The hyperfine ground state of a donor with 21 nuclei

A spin 1/2, S₁, has H = Σ A S₁·I (model values, MHz) with 1 × ²⁰⁹Bi (I = 9/2, A = 5), 2 × ²⁹Si (I = 1/2, A = 4), 6 × ²⁹Si (I = 1/2, A = 3) and 12 × ²⁹Si (I = 1/2, A = 2). Bound the lowest energy E₀.

Bounds are rounded outwards (lower ones down, upper ones up), term by term in the sums for δ. Errors come from the printed bounds.

E₀ is at least the sum of the minima of H's parts, and for spins a ≤ b a dot product lies between −a(b+1) and ab. Nucleus by nucleus, E₀ ≥ −5×(1/2)×(9/2 + 1) − 2×4×(1/2)×(1/2 + 1) − 6×3×(1/2)×(1/2 + 1) − 12×2×(1/2)×(1/2 + 1) = −51.25.

Call the groups' total spins S₂ to S₅. A star of bonds has no sign problem, so by Perron–Frobenius the ground state has each at its largest size, K = 9/2 for S₂, 2×1/2 = 1 for S₃, 6×1/2 = 3 for S₄ and 12×1/2 = 6 for S₅. Lieb–Mattis gives its total spin, S = |9/2 + 1 + 3 + 6 − 1/2| = 14. The collinear state gives E₀ ≤ −(1/2)×(5×9/2 + 4×1 + 3×3 + 2×6) = −23.75, and group by group E₀ ≥ −5×(1/2)×(9/2 + 1) − 4×(1/2)×(1 + 1) − 3×(1/2)×(3 + 1) − 2×(1/2)×(6 + 1) = −30.75.

Slice the couplings into nested layers, each with one coupling to a sum of spins S(…):
  S₁·S₂ ≥ −1×(1/2)×(9/2 + 1) = −2.75
  S₁·S(2,3) ≥ −1×(1/2)×(11/2 + 1) = −3.25
  S₁·S(2,3,4) ≥ −1×(1/2)×(17/2 + 1) = −4.75
  2 S₁·S(2,3,4,5) ≥ −2×(1/2)×(29/2 + 1) = −15.5
So E₀ ≥ −26.25.

For spin 1/2 and A > 0 the ground state has every group up and the central spin down, mixed with single flip-flops. Its energy is −ΣAK/2 − δ, where the secular equation reads δ = Σ A²K/(2ΣAK + 2δ − A). Here 2ΣAK = 95 and A²K = 5²×9/2 = 112.5, 4²×1 = 16, 3²×3 = 27, 2²×6 = 24. The right side falls with δ, so upper and lower bounds alternate, starting from half the largest A:
  δ ≤ 2.5 gives δ ≥ 112.5/95 + 16/96 + 27/97 + 24/98 ≥ 1.184 + 0.166 + 0.278 + 0.244 = 1.872
  δ ≥ 1.872 gives δ ≤ 112.5/93.744 + 16/94.744 + 27/95.744 + 24/96.744 ≤ 1.201 + 0.169 + 0.283 + 0.249 = 1.902
  δ ≤ 1.902 gives δ ≥ 112.5/93.804 + 16/94.804 + 27/95.804 + 24/96.804 ≥ 1.1993 + 0.1687 + 0.2818 + 0.2479 = 1.8977
  δ ≥ 1.8977 gives δ ≤ 112.5/93.7954 + 16/94.7954 + 27/95.7954 + 24/96.7954 ≤ 1.1995 + 0.1688 + 0.2819 + 0.248 = 1.8982
So E₀ ≥ −(95/4 + 1.8982) = −25.6482, and E₀ ≤ −25.6477.

From above, couple spins of sizes a and b to c (a ⊗ b → c), step by step. In a coupled state Sᵢ acts as gᵢS(X) (projection theorem), with g = 1 at first. Joining X to Y adds the energy G times the product S(X)·S(Y), where G = Σ A gᵢgⱼ over the bonds between them:
  Align S(2,3,4,5) to 29/2: g = 2/29 for spin 1, 6/29 for spin 3, 9/29 for spin 9/2 and 12/29 for spin 6.
  S₁ with S(2,3,4,5), 1/2 ⊗ 29/2 → 14: product (210 − 0.75 − 224.75)/2 = −7.75, G = 5×(9/29) + 4×(2/29) + 3×(6/29) + 2×(12/29) = 95/29, energy −2945/116.
So E₀ ≤ −2945/116, with S = 14.

Diagonalizing 5 states certifies −25.64799 ≤ E₀ ≤ −25.64798 MHz. Measured from the upper end, and relative to the 1.89798 that it gains below the collinear state, the errors are 1349% for nuclei, 269% for groups, 32% for layers, 0.012% for δ's lower bound on E₀ and 14% for the coupled state. At total Sᶻ = 14, ⟨Sᶻ⟩ ≈ −0.461 for S₁, 4.475 for S₂, 0.997 for S₃, 2.994 for S₄ and 5.995 for S₅.